O(2) quantum rotors on the face-centred cubic lattice

Each site of the infinite face-centred cubic lattice has a unit vector n with 2 components, whose squared angular momentum L² has levels l². A site has 12 neighbours.
H = ½ Σ L_i² − 0.1 Σ_⟨ij⟩ n_i·n_j.
Bound the ground-state energy per site, e.

Bounds are rounded outwards (lower ones down, upper ones up). Gaps come from the printed bounds.

Write the coupling as −0.6n·γn, where the matrix γ has 1/12 on bonds. Then −1 ≤ γ ≤ 1, and dropping L² gives e ≥ −0.6. Next give each bond the share |γ_ij| of its ends' kinetic energy. Its ground state is rotation invariant, and there it is |γ_ij| times the pendulum L² − 1.2 cos θ, with cos θ = n_i·n_j, which is tridiagonal on the zonal harmonics C_l, since cos θ C_l = ½(C_(l+1) + C_|l−1|). Its off-diagonal entries are negative, so putting any positive numbers in place of the C_l bounds it by the least ratio of a row's value to its C_l. Successive ratios C_l/C_(l−1) = 0.421, 0.135, 0.0674, 1, 1, … give at least −0.5064. The shares add up to ½ per site, so e ≥ −0.254.

Completing a square gives L_i² ≥ div F_i − F_i² for any tangent field F_i. For a matrix B = b(γ), let F_i be the part of (Bn)_i tangent to the sphere, and s = n_i·(Bn)_i. Then L_i² ≥ B_ii − s + s² − (Bn)_i², and s² − s ≥ −1/4. What is left of H is a quadratic form in unit vectors, which its extreme eigenvalue bounds, so
e ≥ ½ tr b − 1/8 − ½ max(b² + 1.2γ),
with the trace taken per site and the maximum over −1 ≤ γ ≤ 1. Closed walks give tr γ² = 12/12² = 1/12, tr γ³ = 48/12³ = 1/36, tr γ⁴ = 540/12⁴, tr γ⁵ = 4320/12⁵ and tr γ⁶ = 42240/12⁶, while tr γ = 0.
b = 0.936 − 0.641γ has tr b = 0.936 and b² + 1.2γ = 0.876096 + 0.000048γ + 0.410881γ² ≤ 1.2871, so e ≥ −0.301.
b = 1.095 − 0.599γ − 0.433γ² has tr b ≈ 1.05892 and b² + 1.2γ = 1.199025 − 0.11181γ − 0.589469γ² + 0.518734γ³ + 0.187489γ⁴ ≤ 1.204, so e ≥ −0.198.
b = 1.096 − 0.558γ − 0.299γ² − 0.194γ³ has tr b ≈ 1.06569 and b² + 1.2γ = 1.201216 − 0.023136γ − 0.344044γ² − 0.091564γ³ + 0.305905γ⁴ + 0.116012γ⁵ + 0.037636γ⁶ ≤ 1.2021, so e ≥ −0.194.
The spherical model's b = √(1.2 − 1.2γ) has tr b ≥ 1.0793 by Gauss quadrature, so e ≥ −0.186, which is the spin-wave energy less 1/8.

From above, independent rotors with |ψ|² = exp(κ cos θ) have ⟨cos θ⟩ = m(κ) = I₁(κ)/I₀(κ) and energy (1/8)κm − 0.6m². At κ = 2.1, m = 0.7135 and e ≤ −0.118. The bound from a Jastrow state, |ψ|² = exp(−1.4 × potential energy), is only −0.020.

The table collects the lower bounds, by the degree of b. Gaps to −0.118 are relative to the best trial state's |e|, 0.118.
method | e ≥ | gap | seconds
single bonds | −0.254 | 115% | –
degree 1 | −0.301 | 155% | 0.005
degree 2 | −0.198 | 68% | 0.01
degree 3 | −0.194 | 64% | 0.02
degree 5 | −0.187 | 58% | 0.02
degree 8 | −0.186 | 58% | 0.09
square root | −0.186 | 58% | 0.1
So −0.186 ≤ e ≤ −0.118. Second-order perturbation theory gives −(6 × 0.01)/2 ≈ −0.030, above a trial state. Spin waves give −0.6 + 1/2 × 1.079 ≈ −0.06, above a trial state.

With the coupling scaled, and the better lower bound's gap relative to the size of the upper bound:
factor | e ≥ (bonds) | e ≥ (square root) | e ≤ | state | gap
1/8 | −0.00558 | −0.00106 | −0.00046 | Jastrow | 130%
1/4 | −0.02176 | −0.00517 | −0.00179 | Jastrow | 189%
1/2 | −0.0793 | −0.0434 | −0.0065 | Jastrow | 568%
2 | −0.688 | −0.562 | −0.484 | product | 16%
4 | −1.659 | −1.446 | −1.364 | product | 6.0%
16 | −8.094 | −7.567 | −7.471 | product | 1.3%